Casimir bounds for Fe₈ as an open chain of 8

All 8 sites are Fe³⁺ (s = 5/2). H = Σ J Sᵢ·Sⱼ over 7 bonds (model values, cm⁻¹):
J = 60 on 1–2, 2–3, 3–4, 4–5, 5–6, 6–7, 7–8
Bound E₀, the lowest of its 1,679,616 energies, by splitting H into solvable pieces.

Bounds are rounded outwards (lower ones down, upper ones up). Gaps, the slack and its shares come from the printed numbers.

If H is a sum of pieces, E₀ is at least the sum of their lowest eigenvalues. S(A) sums the spins on the sites A, so S(A)² = Σ s(s+1) + 2Σ Sᵢ·Sⱼ. Two such spins of sizes a and b, coupled to c (written a ⊗ b → c), have S(A)·S(B) = [c(c+1) − a(a+1) − b(b+1)]/2. Images are under (1 8)(2 7)(3 6)(4 5).

Minimizing each bond, E₀ ≥ −7×60×(5/2)×(5/2 + 1) = −3675. That would need S₂·S(1,3) = −2×8.75 = −17.5, below its minimum −15.

A star is a site with some of its neighbours. A linear program shares the couplings among stars:
  60 S₂·S(1,3) ≥ −60×(5/2)×(5 + 1) = −900; likewise S₇·S(6,8)
  30 S₄·S(3,5) ≥ −30×(5/2)×(5 + 1) = −450; likewise S₅·S(4,6)
  30 S₃·S₄ ≥ −30×(5/2)×(5/2 + 1) = −262.5; likewise S₅·S₆
Pairs in several pieces get their full J: 2×30 = 60 on 3–4, 4–5 (and pairs equivalent by symmetry). So E₀ ≥ −2×900 − 2×450 − 2×262.5 = −3225.

Any state's mean energy bounds E₀ from above. A collinear state with 2, 4, 6, 8 down satisfies every bond and gives −7×375 = −2625. In a coupled state Sᵢ acts as gᵢS(A) (projection theorem), with g = 1 at first. Joining A to B adds the energy K times the product S(A)·S(B), where K = Σ J gᵢgⱼ over the bonds between them:
  Align S(1,3) to 5: g = 1/2.
  Align S(6,8) to 5: g = 1/2.
  S(6,8) with S₇, 5 ⊗ 5/2 → 5/2: product (8.75 − 30 − 8.75)/2 = −15, K = 2×60×(1/2) = 60, energy −900; g scales by (30 − 15)/8.75 = 12/7 and −5/7.
  S₄ with S(6,7,8), 5/2 ⊗ 5/2 → 5: product (30 − 8.75 − 8.75)/2 = 6.25, K = 0, energy 0; g scales by 1/2 and 1/2.
  S(1,3) with S₂, 5 ⊗ 5/2 → 5/2: product (8.75 − 30 − 8.75)/2 = −15, K = 2×60×(1/2) = 60, energy −900; g scales by (30 − 15)/8.75 = 12/7 and −5/7.
  S(1,2,3) with S₅, 5/2 ⊗ 5/2 → 5: product (30 − 8.75 − 8.75)/2 = 6.25, K = 0, energy 0; g scales by 1/2 and 1/2.
  S(1,2,3,5) with S(4,6,7,8), 5 ⊗ 5 → 0: product (0 − 30 − 30)/2 = −30, K = 2×60×(3/7)×(1/2) + 60×(1/2)×(1/2) = 285/7, energy −8550/7.
So E₀ ≤ −2×900 − 8550/7 = −21150/7, with S = 0.

method | certified E₀ | relative gap to −3081.1
7 bonds | ≥ −3675.0 | 19%
+ 6 stars | ≥ −3225.0 | 4.7%
+ mixtures of S(A)², S(B)², S(A)·S(B) (0.1 s) | ≥ −3225.0 | 4.7%
SDP, ⟨O†O⟩ ≥ 0 for O linear in the spins (16 moments, <0.1 s) | ≥ −3675.1 | 19%
SDP, O quadratic (230 moments, 0.1 s) | ≥ −3086.9 | 0.19%
collinear | ≤ −2625.0 | 15%
coupled | ≤ −3021.4 | 1.9%
matrix-product state (57 multiplets kept, S = 0, 0.8 s) | ≤ −3081.1 | 0

Uncertified ⟨Sᵢ·Sⱼ⟩, averaged over images, in the matrix-product state (coupled state in brackets): −7.79 (−7.50) on 1–2, −7.00 (−7.50) on 2–3, −7.33 (−6.43) on 3–4, −7.10 (−7.50) on 4–5. The last split's slack, −3081.1 + 3225 = 143.9, divides among its pieces by how far their means in that state (from unrounded correlations) exceed their minima:
piece | mean | minimum | share with images
30 S₃·S₄ | −220 | −262.5 | 59%
30 S₄·S(3,5) | −433 | −450 | 24%
60 S₂·S(1,3) | −887.6 | −900 | 17%